Hydrogen in a hard sphere with a rhombic field

In atomic units and without spin, H = ½p² − 1/r + 0.01(x² − y²) in the continuum ball r < 6, with ψ = 0 at its wall. Enclose E, the lowest level with L_z ≡ 1 mod 2, even parity in y and even parity in z. Levels are counted within that sector.

Bounds are rounded outwards (lower ones and floors down, upper ones up). Gaps come from the printed numbers.

Split off U = 0.01(x² − y²), which is at least −0.36 in the ball. The rest separates, and local energies bound its first levels:
level | orbital (m) | at least | with U = −0.36
1 | 2p (1) | −0.0556 | −0.4156
2 | 4f (1) | 0.4215 | 0.0615
3 | 4f (3) | 0.4215 | 0.0615
4 | 3p (1) | 0.4215 | 0.0615
5 | 6h (1) | 0.9829 | 0.6229

Try f = r(6 − r)Y(1, 1), where Y(ℓ, m) are normalized spherical harmonics with Condon–Shortley signs, taken real and going as cos mφ.
  (x² − y²)Y(1, 1) = r²[(2/5)Y(1, 1) + (√210/35)Y(3, 3) − (√14/35)Y(3, 1)], and ⟨r²⟩ = 15.
With ⟨½p²⟩ = 7/24 and ⟨1/r⟩ = 7/24, E ≤ 7/24 − 7/24 + 0.06 ≤ 0.0600, and the variance is 0.05903. Temple's bound E ≥ ⟨H⟩ − variance/(ρ − ⟨H⟩) needs a floor ρ under level 2 but above ⟨H⟩, and 0.0615 is one.

To raise it, replace U by sU − 0.36(1 − s), so that every level rises with s. A floor ρ for one level then stays valid at larger s. There, each negative root of (H − ρ)v = μ(H − ρ)²v in a basis gives a floor ρ + 1/μ for one of the levels below (Lehmann). With 168 polynomials, and each s chosen beforehand from their Ritz values:
s | floor used | new floors, from level 1 | seconds, given the matrices
1 | 0.6229 for level 5 | −0.0204, 0.3800, 0.4526, 0.5130 | 0.009
With ρ = 0.3800 as the floor for level 2, the single function f gives about 0.06000 − 0.05903/0.32, so E ≥ −0.13. Four orthogonal functions, each normalized, do better:
function | row of H | row of H² | coefficient
r(6 − r)Y(1, 1) | 0.0600, 0.2000, 0.0686, 0 | 0.06264, 0.21338, 0.05353, 0.04059 | 30
r(6 − r)(r − 15/4)Y(1, 1) | 0.2000, 0.5903, 0.0532, 0.0511 | 0.21338, 0.89276, 0.10417, 0.16928 | −6
r³(6 − r)Y(3, 3) | 0.0686, 0.0532, 0.5347, 0.3614 | 0.05353, 0.10417, 0.61919, 1.53947 | −7
r³(6 − r)(r − 9/2)Y(3, 3) | 0, 0.0511, 0.3614, 1.5949 | 0.04059, 0.16928, 1.53947, 5.83628 | 2
That mixture has ⟨H⟩ ≈ 0.1419/989 ≈ 0.0001, ⟨H²⟩ ≈ 9.35459/989 ≈ 0.00946 and variance 0.00946, so −0.025 ≤ E ≤ 0.001.

Lehmann's lower bound is Temple's for the best mixture. Here it and Ritz's upper bound use polynomials in r, x, y and z that vanish at the wall, and Δ ≈ 0.400 is the distance to level 2.
degree | functions | Lehmann from 0.0615 | Lehmann from 0.3800 | Ritz | gap/Δ | seconds, given the matrices
2 | 1 | −40 | −0.13 | 0.07 | 0.50 | 0.003
3 | 2 | −0.18 | −0.030 | −0.006 | 0.060 | 0.003
4 | 5 | −0.047 | −0.0219 | −0.0185 | 0.0085 | 0.003
5 | 8 | −0.0223 | −0.02043 | −0.02022 | 5.3e-4 | 0.003
6 | 14 | −0.02090 | −0.020344 | −0.020310 | 8.5e-5 | 0.003
8 | 30 | −0.0203386 | −0.02033247 | −0.02033201 | 1.2e-6 | 0.003
10 | 55 | −0.020332186 | −0.0203321630 | −0.0203321574 | 1.4e-8 | 0.005

The best function has ⟨x² − y²⟩ ≈ 2.84 (f has 6.00), and its largest weights are 0.9873 on Y(1, 1), 0.0122 on Y(3, 3), 3.8e-4 on Y(3, 1), 7.8e-5 on Y(5, 5) and 8.8e-7 on Y(5, 1) (uncertified).

Scaling the applied field:
factor | steps in s | level 2's floor before | after | lower | upper
0.1 | 0 | 0.3855 | 0.3855 | −0.051413 | −0.051412
0.3 | 1 | 0.3135 | 0.4105 | −0.043548 | −0.043547
0.7 | 1 | 0.1695 | 0.3938 | −0.029468 | −0.029466
1 | 1 | 0.0615 | 0.3800 | −0.020333 | −0.020332
1.3 | 2 | −0.0465 | 0.3651 | −0.012434 | −0.012433